Building Bazley's bound for ¹A₁g, ³Eu and ¹Eu in He₄H₂⁸⁺ (regular octahedron, R = 0.8 bohr)

Two electrons move in the continuum around fixed nuclei: He(1) and He(2) are the poles of a regular octahedron with every edge R, and He(3), H(1), He(4) and H(2) go round its equator, where R = 0.8. In atomic units Ĥ = h₁ + h₂ + 1/r₁₂, with h = −∇²/2 − 2/r_He(1) − 2/r_He(2) − 2/r_He(3) − 1/r_H(1) − 2/r_He(4) − 1/r_H(2). Energies omit the nuclear repulsion, 8·2/0.8 + 4·4/0.8 + 1/1.1314 + 2·4/1.1314 ≈ 47.955. The point group is D4h, with He(1) at (0, −0.57, 0) and H(1) at (0, 0, 0.57) and the others placed by symmetry. In each of the sectors ¹A₁g (totally symmetric), ³Eu (transforming like x) and ¹Eu, the levels are E₀ ≤ E₁ ≤ …, with each multiplet counted once. Which configurations carry the lower bound on E₀?

Bounds are rounded outwards (lower ones down, upper ones up). Gaps and percentages come from the printed numbers.

The states of h below −2.37 are counted by the eigenvalues above 1 of its Birman–Schwinger kernel. Expanding that in 1710 Sturmians, with a bound on the rest, shows that eigenvalue number 30 is at most 0.941, so there are only 29: 5×a₁g + 5×eu + 4×a₂u + 2×b₁g + 2×b₂g + 2×eg + b₂u + b₁u. Gaussian orbitals |i⟩ approximate those, and 2×a₁g + b₁g + b₂g + eg more, marked °, allow for correlation. Bounds on their residuals prove h ≥ Σ eᵢ|i⟩⟨i| − 2.37(1 − P), where P projects on all 35. These are the main ones used below, with their radius about the centre of charge, their mean inverse distance from each kind of centre (which shows where they sit) and their e:

orbital | √⟨r²⟩ | ⟨1/r_He(1)⟩ | ⟨1/r_H(1)⟩ | e
1a₁g | 0.610 | 1.66 | 1.53 | −12.990
1eu | 0.801 | 1.54 | 1.18 | −9.345
1a₂u | 0.870 | 1.15 | 1.63 | −8.175
1b₁g | 1.02 | 1.35 | 0.98 | −6.243
2a₁g | 1.3 | 0.94 | 0.92 | −5.950
3a₁g | 1.2 | 0.97 | 1.25 | −5.397
1b₂g | 1.2 | 0.97 | 0.85 | −5.225
1eg | 1.3 | 0.89 | 0.93 | −5.009
2eu | 1.7 | 0.77 | 0.69 | −4.460
4a₁g | 2.4 | 0.57 | 0.56 | −3.340
3eu | 1.8 | 0.68 | 0.62 | −3.225
5eu | 2.9 | 0.47 | 0.44 | −2.631
6a₁g° | 1.7 | 1.10 | 1.07 | −1.719

Without repulsion a configuration has its bare energy, the sum of its e. A state with an electron outside P is only known to lie above −12.990 − 2.37 = −15.360, a ceiling on every bound from these orbitals. Bazley's projection restores part of the repulsion: by Cauchy–Schwarz, 1/r₁₂ is at least the operator that is (Q r₁₂ Q)⁻¹ on a set Q of configurations and 0 elsewhere, so that replacement lowers every level. A bound is set either by an eigenvalue of the matrix inside Q or by something left outside. Q starts from the lowest configuration. Each later step adds the lowest one outside if that holds the bound down, and otherwise the one that gains most at that step. The first few give a certificate: with their bare energies D on a diagonal and a rounded matrix M ≥ Q r₁₂ Q, completing squares in D + M⁻¹ − x leaves as many negative ones as there are eigenvalues below x. That is done with the exact M⁻¹ and shown rounded, without terms under 0.0005, and rounding M and x can leave it a little below the table's row for the same configurations. The conclusions use each table's last row, and not these short certificates.

¹A₁g has 7·8/2 (a₁g⊗a₁g) + 5·6/2 (eu⊗eu) + 4·5/2 (a₂u⊗a₂u) + 3·4/2 (b₁g⊗b₁g) + 3·4/2 (b₂g⊗b₂g) + 3·4/2 (eg⊗eg) + 1·2/2 (b₂u⊗b₂u) + 1·2/2 (b₁u⊗b₁u) = 73 configurations. From above, 64 correlated Gaussians give −24.4422, which leaves 1.5378 to recover from bare (1a₁g)².

added to Q | its bare energy | bound set by | E₀ ≥ | recovered
(1a₁g)² | −12.990 − 12.990 = −25.980 | Q's matrix | −24.719 | 82.0%
(1eu)² | −9.345 − 9.345 = −18.690 | Q's matrix | −24.661 | 85.8%
1a₁g 2a₁g | −12.990 − 5.950 = −18.940 | Q's matrix | −24.623 | 88.2%
(1a₂u)² | −8.175 − 8.175 = −16.350 | Q's matrix | −24.609 | 89.2%
1eu 2eu | −9.345 − 4.460 = −13.805 | Q's matrix | −24.598 | 89.9%
1a₁g 6a₁g° | −12.990 − 1.719 = −14.709 | Q's matrix | −24.589 | 90.5%
1a₁g 4a₁g | −12.990 − 3.340 = −16.330 | Q's matrix | −24.571 | 91.6%
all 73 |  | Q's matrix | −24.531 | 94.2%

For the first three, with x = −24.625:

rows of M | rows of M⁻¹, to four decimals | diagonal of D + M⁻¹ − x
0.794  −0.204  −0.206 | 1.3699  0.2453  0.1828 | 0.0149
−0.204  1.014  0.168 | 0.2453  1.0514  −0.0957 | 6.9864
−0.206  0.168  1.318 | 0.1828  −0.0957  0.7995 | 6.4845

The quadratic form is about 6.986(v₂ + 0.035v₁ − 0.014v₃)² + 6.483(v₃ + 0.029v₁)² + 0.0009v₁². Outside Q nothing is below 1a₁g 3a₁g at −18.387, so E₀ ≥ −24.625, against the table's −24.623.

³Eu has 7·5 (a₁g⊗eu) + 5·3 (eu⊗b₁g) + 5·3 (eu⊗b₂g) + 4·3 (a₂u⊗eg) + 3·1 (eg⊗b₂u) + 3·1 (eg⊗b₁u) = 83 configurations. From above, 128 correlated Gaussians give −21.2933, which leaves 1.0417 to recover from bare 1a₁g 1eu.

added to Q | its bare energy | bound set by | E₀ ≥ | recovered
1a₁g 1eu | −12.990 − 9.345 = −22.335 | Q's matrix | −21.405 | 89.3%
1eu 2a₁g | −9.345 − 5.950 = −15.295 | Q's matrix | −21.382 | 91.5%
1a₁g 2eu | −12.990 − 4.460 = −17.450 | Q's matrix | −21.372 | 92.4%
1eu 1b₁g | −9.345 − 6.243 = −15.588 | Q's matrix | −21.365 | 93.1%
1eu 4a₁g | −9.345 − 3.340 = −12.685 | Q's matrix | −21.360 | 93.6%
1eu 6a₁g° | −9.345 − 1.719 = −11.064 | Q's matrix | −21.351 | 94.5%
1eu 1b₂g | −9.345 − 5.225 = −14.570 | Q's matrix | −21.346 | 94.9%
all 83 |  | Q's matrix | −21.326 | 96.9%

For the first three, with x = −21.373:

rows of M | rows of M⁻¹, to four decimals | diagonal of D + M⁻¹ − x
1.075  −0.207  −0.164 | 0.9672  0.1269  0.0822 | 0.0052
−0.207  1.485  0.144 | 0.1269  0.6956  −0.0465 | 6.7736
−0.164  0.144  1.708 | 0.0822  −0.0465  0.5973 | 4.5203

The quadratic form is about 6.774(v₂ + 0.019v₁ − 0.007v₃)² + 4.520(v₃ + 0.018v₁)² + 0.0013v₁². Outside Q nothing is below 1a₁g 3eu at −16.215, so E₀ ≥ −21.373, against the table's −21.372.

¹Eu has 7·5 (a₁g⊗eu) + 5·3 (eu⊗b₁g) + 5·3 (eu⊗b₂g) + 4·3 (a₂u⊗eg) + 3·1 (eg⊗b₂u) + 3·1 (eg⊗b₁u) = 83 configurations. From above, 128 correlated Gaussians give −20.7677, which leaves 1.5673 to recover from bare 1a₁g 1eu.

added to Q | its bare energy | bound set by | E₀ ≥ | recovered
1a₁g 1eu | −12.990 − 9.345 = −22.335 | Q's matrix | −21.064 | 81.1%
1a₁g 2eu | −12.990 − 4.460 = −17.450 | Q's matrix | −21.030 | 83.3%
1eu 1b₁g | −9.345 − 6.243 = −15.588 | Q's matrix | −20.998 | 85.3%
1eu 1b₂g | −9.345 − 5.225 = −14.570 | Q's matrix | −20.988 | 85.9%
1a₂u 1eg | −8.175 − 5.009 = −13.184 | Q's matrix | −20.979 | 86.5%
1a₁g 5eu | −12.990 − 2.631 = −15.621 | Q's matrix | −20.970 | 87.1%
1eu 3a₁g | −9.345 − 5.397 = −14.742 | Q's matrix | −20.964 | 87.5%
all 83 |  | Q's matrix | −20.912 | 90.8%

For the first three, with x = −21.002:

rows of M | rows of M⁻¹, to four decimals | diagonal of D + M⁻¹ − x
0.788  −0.201  −0.154 | 1.3454  0.1544  0.1890 | 0.0124
−0.201  1.698  0.044 | 0.1544  0.6073  −0.0028 | 4.1593
−0.154  0.044  1.060 | 0.1890  −0.0028  0.9710 | 6.3850

The quadratic form is about 6.385(v₃ + 0.030v₁)² + 4.159(v₂ + 0.037v₁)² + 0.0010v₁². Outside Q nothing is below 1a₁g 3eu at −16.215, so E₀ ≥ −21.002, against the table's −20.998.

Taking out of the full Q every configuration with an orbital of one symmetry lowers the bounds by:

orbitals | ¹A₁g | ³Eu | ¹Eu
a₁g | 1.449 (to bare (1a₁g)²) | 1.009 (to bare 1a₁g 1eu) | 1.423 (to bare 1a₁g 1eu)
eu | 0.073 | 1.009 (to bare 1a₁g 1eu) | 1.423 (to bare 1a₁g 1eu)
b₁g | 0.006 | 0.011 | 0.046
a₂u | 0.021 | 0.006 | 0.019
b₂g | 0.003 | 0.009 | 0.025
eg | 0.005 | 0.006 | 0.019
b₂u | under 0.001 | under 0.001 | under 0.001
b₁u | under 0.001 | under 0.001 | under 0.001

The full bounds took 41 s. In the vector that attains each (uncertified), the slack comes from the projected repulsion and from replacing h by e. Those two parts reach from the unrounded bound up to that vector's own true energy, and so need not add up to the gap to the Gaussians' upper bound. That gap is also given relative to the ionization energy (the ion's ground energy, from a separate trial function, less this level's upper bound: −12.988 + 24.442 = 11.454 for ¹A₁g, −12.988 + 21.293 = 8.305 for ³Eu, −12.988 + 20.767 = 7.779 for ¹Eu).

sector | leading weights | true − projected repulsion | ⟨h₁ + h₂⟩ − bare | gap
¹A₁g | (1a₁g)² 0.995, (1eu)² 0.0020, 1a₁g 2a₁g 0.0017 | 1.5106 − 1.4127 = 0.0979 | 0.0035 | 0.0888 (0.78%)
³Eu | 1a₁g 1eu 0.998, 1eu 2a₁g 0.00055, 1a₁g 2eu 0.00051 | 1.0305 − 0.9981 = 0.0324 | 0.0029 | 0.0327 (0.39%)
¹Eu | 1a₁g 1eu 0.995, 1a₁g 2eu 0.0022, 1eu 1b₁g 0.0013 | 1.5614 − 1.3921 = 0.1693 | 0.0032 | 0.1443 (1.9%)